Ground-state bootstrap of a pair of quartic oscillators

On the whole of ℝ², with ħ = 1, H = ½(p_x² + p_y²) + V and
  V = 0.5(x² + y²) + (x⁴ + y⁴) + 3x²y².
Bound the ground energy E₀ on both sides.

Bounds, including derived ones, are rounded outwards (lower ones down, upper ones up). Widths and growth factors come from the printed numbers, and keep two significant digits.

Expanded, V = x⁴ + 3x²y² + y⁴ + 0.5x² + 0.5y². The ground state is invariant under y → −y, x → −x and (x, y) → (y, x). The partial derivatives of V are
  V_x = 4x³ + 6xy² + x
  V_y = 6x²y + 4y³ + y
Stationarity, ⟨[H, O]⟩ = 0, gives
  O = xp_x: ⟨p_x²⟩ = 4⟨x⁴⟩ + 6⟨x²y²⟩ + ⟨x²⟩
So E₀ = ⟨ε⟩, with ε = 3x⁴ + 9x²y² + 3y⁴ + x² + y².

Every state has ⟨O†O⟩ ≥ 0, and the ground state also has ⟨O†[H, O]⟩ ≥ 0, as O cannot lower its energy. For O = ∂_x + W, with a polynomial W, these are ⟨P⟩ ≥ 0 and ⟨N⟩ ≥ 0, where
  P = xV_x + W² − W_x, N = ½V_xx − 2WV_x + 0.5|∇W|², and likewise in the other variables.

From below:
  O = ∂_x + 1.8x: P₁ = 4x⁴ + 6x²y² + 4.24x² − 1.8
  O = ∂_y + 1.8y: P₂ = 6x²y² + 4y⁴ + 4.24y² − 1.8
  ε − 0.5P₁ − 0.5P₂ = x⁴ + 3x²y² + y⁴ − 1.12x² − 1.12y² + 1.8
This equals 1.47 + 1.03x²y² + vᵀGv, where the positive pivots of G's Gaussian elimination show that it is a sum of squares:
  v = (y², x², 1), G = [1, 0.985, −0.56; 0.985, 1, −0.56; −0.56, −0.56, 0.33], pivots ≈ 1.0, 0.030, 0.014
Hence E₀ ≥ 1.47.

From above:
  O = ∂_x + 2.7x: N₃ = −21.6x⁴ − 32.4x²y² + 0.6x² + 3y² + 4.145
  O = ∂_y + 2.7y: N₄ = −32.4x²y² − 21.6y⁴ + 3x² + 0.6y² + 4.145
  −ε − 0.2N₃ − 0.2N₄ = 1.32x⁴ + 3.96x²y² + 1.32y⁴ − 1.72x² − 1.72y² − 1.658
This equals −2.24 + 1.4x²y² + vᵀGv:
  v = (y², x², 1), G = [1.32, 1.28, −0.86; 1.28, 1.32, −0.86; −0.86, −0.86, 0.582], pivots ≈ 1.3, 0.079, 0.013
Hence E₀ ≤ 2.24.

From below:
  O = ∂_x + 1.6x + 0.6x³ + 0.9xy²: P₅ = 0.36x⁶ + 1.08x⁴y² + 0.81x²y⁴ + 5.92x⁴ + 8.88x²y² + 1.76x² − 0.9y² − 1.6
  O = ∂_x + 1.6x + 0.6x³ + 0.9xy²: N₆ = −4.8x⁶ − 14.4x⁴y² − 10.8x²y⁴ − 12.38x⁴ − 17.76x²y² + 0.405y⁴ + 5.68x² + 4.44y² + 1.78
  O = ∂_y + 1.6y + 0.9x²y + 0.6y³: P₇ = 0.81x⁴y² + 1.08x²y⁴ + 0.36y⁶ + 8.88x²y² + 5.92y⁴ − 0.9x² + 1.76y² − 1.6
  O = ∂_y + 1.6y + 0.9x²y + 0.6y³: N₈ = −10.8x⁴y² − 14.4x²y⁴ − 4.8y⁶ + 0.405x⁴ − 17.76x²y² − 12.38y⁴ + 4.44x² + 5.68y² + 1.78
  ε − 0.603P₅ − 0.0468N₆ − 0.603P₇ − 0.0468N₈ = 0.00756x⁶ + 0.03969x⁴y² + 0.03969x²y⁴ + 0.00756y⁶ − 0.00933x⁴ − 0.046944x²y² − 0.00933y⁴ + 0.007804x² + 0.007804y² + 1.762992
This equals 1.762992 + Σ vᵀGv:
  v = (xy², x³, x), G = [0.03529, 0.002345, −0.011472; 0.002345, 0.00756, −0.004665; −0.011472, −0.004665, 0.007804], pivots ≈ 0.035, 0.0074, 0.0020
  v = (y³, x²y, y), G = [0.00756, 0.0022, −0.004665; 0.0022, 0.035, −0.012; −0.004665, −0.012, 0.007804], pivots ≈ 0.0076, 0.034, 0.0016
Hence E₀ ≥ 1.762992.

Give weight 1 to x and y and weight 2 to each momentum. Both conditions, for all O up to a total weight, and stationarity, for products of two such O, form a semidefinite program in the moments. Its least and greatest ⟨H⟩ bound E₀, and its duals are checked exactly. The width between the bounds is relative to the zero-point energy, E₀ − min V ≈ 1.77.

constraints | free moments | lower | upper | width | seconds
⟨V⟩ with position moments only | 3 | 0 | none | — | 0.02
weight 2, without ⟨O†[H, O]⟩ ≥ 0 | 3 | 1.48 | none | — | 0.02
weight 2 (8 operators) | 3 | 1.48 | 2.22 | 0.42 | 0.05
weight 3 (16 operators) | 6 | 1.7721 | 1.803 | 0.017 | 0.08
weight 4 (30 operators) | 10 | 1.7740473 | 1.77440 | 2.0×10⁻⁴ | 0.1
weight 5 (50 operators) | 15 | 1.77405545 | 1.77405572 | 1.5×10⁻⁷ | 0.2

Trial states give E₀ ≤ 1.7813 (Hartree product) and E₀ ≤ 1.77405547 (44 oscillator states a variable). The bootstrap's upper bound passes the first at weight 4.

With constraints left out at weight 4, each bound's distance from the opposite end of the best interval, [1.77405545, 1.77405547], grows by the factor in brackets:

restriction | lower | upper
momenta appear in no product | 1.7675 (×800) | 2.22 (×1300)
no product of two momenta | 1.773991 (×7.9) | 1.77440 (×1.0)
no O above weight 2 mixes variables | 1.7655 (×1000) | 1.806 (×93)
⟨O†O⟩ only without momenta | 1.40 (×46000) | 1.816 (×120)
⟨O†[H, O]⟩ ≥ 0 only to weight 3, stationarity kept | 1.7721 (×240) | 1.803 (×84)

The same constraints bound other means. The further columns are uncertified.

mean of | certified at weight 4 | a loose optimum at weight 2, without ⟨O†[H, O]⟩ ≥ 0 | Hartree product state
x² | [0.22860, 0.22887] | 0.28 | 0.23
x²y² | [0.04769, 0.04791] | 0 within 10⁻⁴ | 0.051
x⁴ | [0.14763, 0.14791] | 0.15 | 0.14
p_x² | [1.10641, 1.10672] | 0.90 | 1.11

The covariance of x² and y² is in [−0.00470, −0.00434], so they are anticorrelated. O = x − 0.06x³ − 0.09xy² has zero mean, ⟨O[H, O]⟩ ≤ 0.4429 and ⟨O²⟩ ≥ 0.2033, so E₁ − E₀ ≤ 2.179 (diagonalization gives 2.174). The variance of x is at least 0.228, so the dipole sum rule makes its polarizability at least 4 × 0.228² ≥ 0.207.